An interlayer exciton in a magnetic field

The carriers' planes are d = 1 apart, so v = 1/√(r² + 1). In excitonic units the relative motion in the continuum plane has H = −½∇² + V, with V = −v + 0.0078125r² for equal masses and zero pseudomomentum in a field B = 0.25. Enclose E, the lowest level with angular momentum m = 1.

Bounds are rounded outwards (lower ones down, upper ones up), and coefficients so as to lower each tangent and raise the parabola. Gaps and percentages come from the printed numbers.

On radial functions, with measure r dr, H = −½(d²/dr² + (1/r)d/dr) + 0.5/r² + V. Near 0, v ≈ 1 − 0.5r², and far out v ≈ 1/r − 0.5/r³. Since V ≥ −1/r, the Coulomb level with no nodes, n = 3/2, gives E ≥ −1²/(2·1.5²) = −2/9. V is convex in 1/r, so it lies above its tangent at r = 2.3, 0.0605 − 0.9614/r. Hence E ≥ 0.0605 − 0.9614²/(2·1.5²) ≥ −0.1449. V is concave in r², so it lies below the parabola −0.4585 + 0.02363r² that touches at r = 3. Its frequency is ω = √0.04726, so E ≤ −0.4585 + 2ω ≤ −0.0237.

The positive function ψ = r (r + 5.6)^(7.84) exp(−1.6r) has
  Hψ/ψ = V − 1.28 + 0.3/r + 14.644/(r + 5.6) − 26.8128/(r + 5.6)².
Interval arithmetic shows that this exceeds −0.09 everywhere, so by Barta's theorem E does too.
Some values, each from the unrounded v:
r | r·v | V | tangent | parabola | Hψ/ψ
0.08 | 0.0797 | −0.997 | −12.0 | −0.458 | 3.22
0.3 | 0.287 | −0.957 | −3.14 | −0.456 | 0.475
0.7 | 0.573 | −0.815 | −1.31 | −0.447 | −0.0179
1 | 0.707 | −0.699 | −0.901 | −0.435 | −0.0760
2 | 0.894 | −0.416 | −0.420 | −0.364 | −0.0833
3 | 0.949 | −0.246 | −0.260 | −0.246 | −0.0857
4 | 0.970 | −0.118 | −0.180 | −0.0804 | −0.0881
7 | 0.990 | 0.241 | −0.0768 | 0.699 | −0.00242
10 | 0.995 | 0.682 | −0.0356 | 1.90 | 0.260

Temple's E ≥ ⟨H⟩ − variance/(ρ − ⟨H⟩) needs a floor ρ under all but one level of m = 1. The tangent at r = 3.7, with n = 5/2, gives 0.303 − 1.692²/(2·2.5²) ≥ 0.0739. That is used as ρ. The trial φ = r (1 + 0.91r)exp(−0.91r) has Hφ = r (1.6562 − 0.3767855r)exp(−0.91r) + Vφ, so ⟨H⟩ ≈ 0.20703 − 0.36761 + 0.08255 = −0.07803, the first term being kinetic, with variance 0.00209. Subtracting 0.00209/0.152 gives E ≥ −0.092.

Lehmann's and Ritz's bounds from r (1 + αr)exp(−αr), with a geometric sequence of α chosen afresh in each row. The moments (uncertified) are Ritz's, and the variance is that of the mixture with the highest Temple bound. Gaps are relative to the last ⟨v⟩.
functions | first α | ratio | ⟨r⟩ | ⟨v⟩ | variance | lower | upper | gap/⟨v⟩ | seconds, given the α
1 | 0.91 | – | 2.97 | 0.368 | 0.0021 | −0.092 | −0.078 | 0.037 | 0.005
2 | 1 | 1.5 | 2.87 | 0.374 | 5.6e-4 | −0.0843 | −0.0806 | 0.0098 | 0.006
3 | 0.75 | 1.3 | 2.82 | 0.376 | 1.3e-4 | −0.08225 | −0.08147 | 0.0021 | 0.008
5 | 0.9 | 1.2 | 2.83 | 0.376 | 1.9e-5 | −0.08169 | −0.08156 | 3.5e-4 | 0.01
8 | 0.6 | 1.2 | 2.82 | 0.376 | 6.6e-7 | −0.0815866 | −0.0815823 | 1.1e-5 | 0.02
12 | 0.7 | 1.2 | 2.82 | 0.376 | 2.2e-8 | −0.08158283 | −0.08158269 | 3.7e-7 | 0.02

So −0.08158283 ≤ E ≤ −0.08158269. Half of the variance comes from r < 6.0 with one function, and from r < 5.8 with 12. Relative to ⟨v⟩, the earlier lower bounds fall short of the best upper one by 37% (Coulomb), 17% (tangent) and 2.2% (Barta).

Varying B:
B | tangent | parabola | lower | upper
0.0875 | −0.1863 | −0.1023 | −0.15868 | −0.15867
0.175 | −0.1677 | −0.0646 | −0.12216 | −0.12215
0.25 | −0.1449 | −0.0237 | −0.08159 | −0.08158
0.35 | −0.1081 | 0.0387 | −0.01933 | −0.01931
0.7 | 0.0572 | 0.2938 | 0.23776 | 0.23784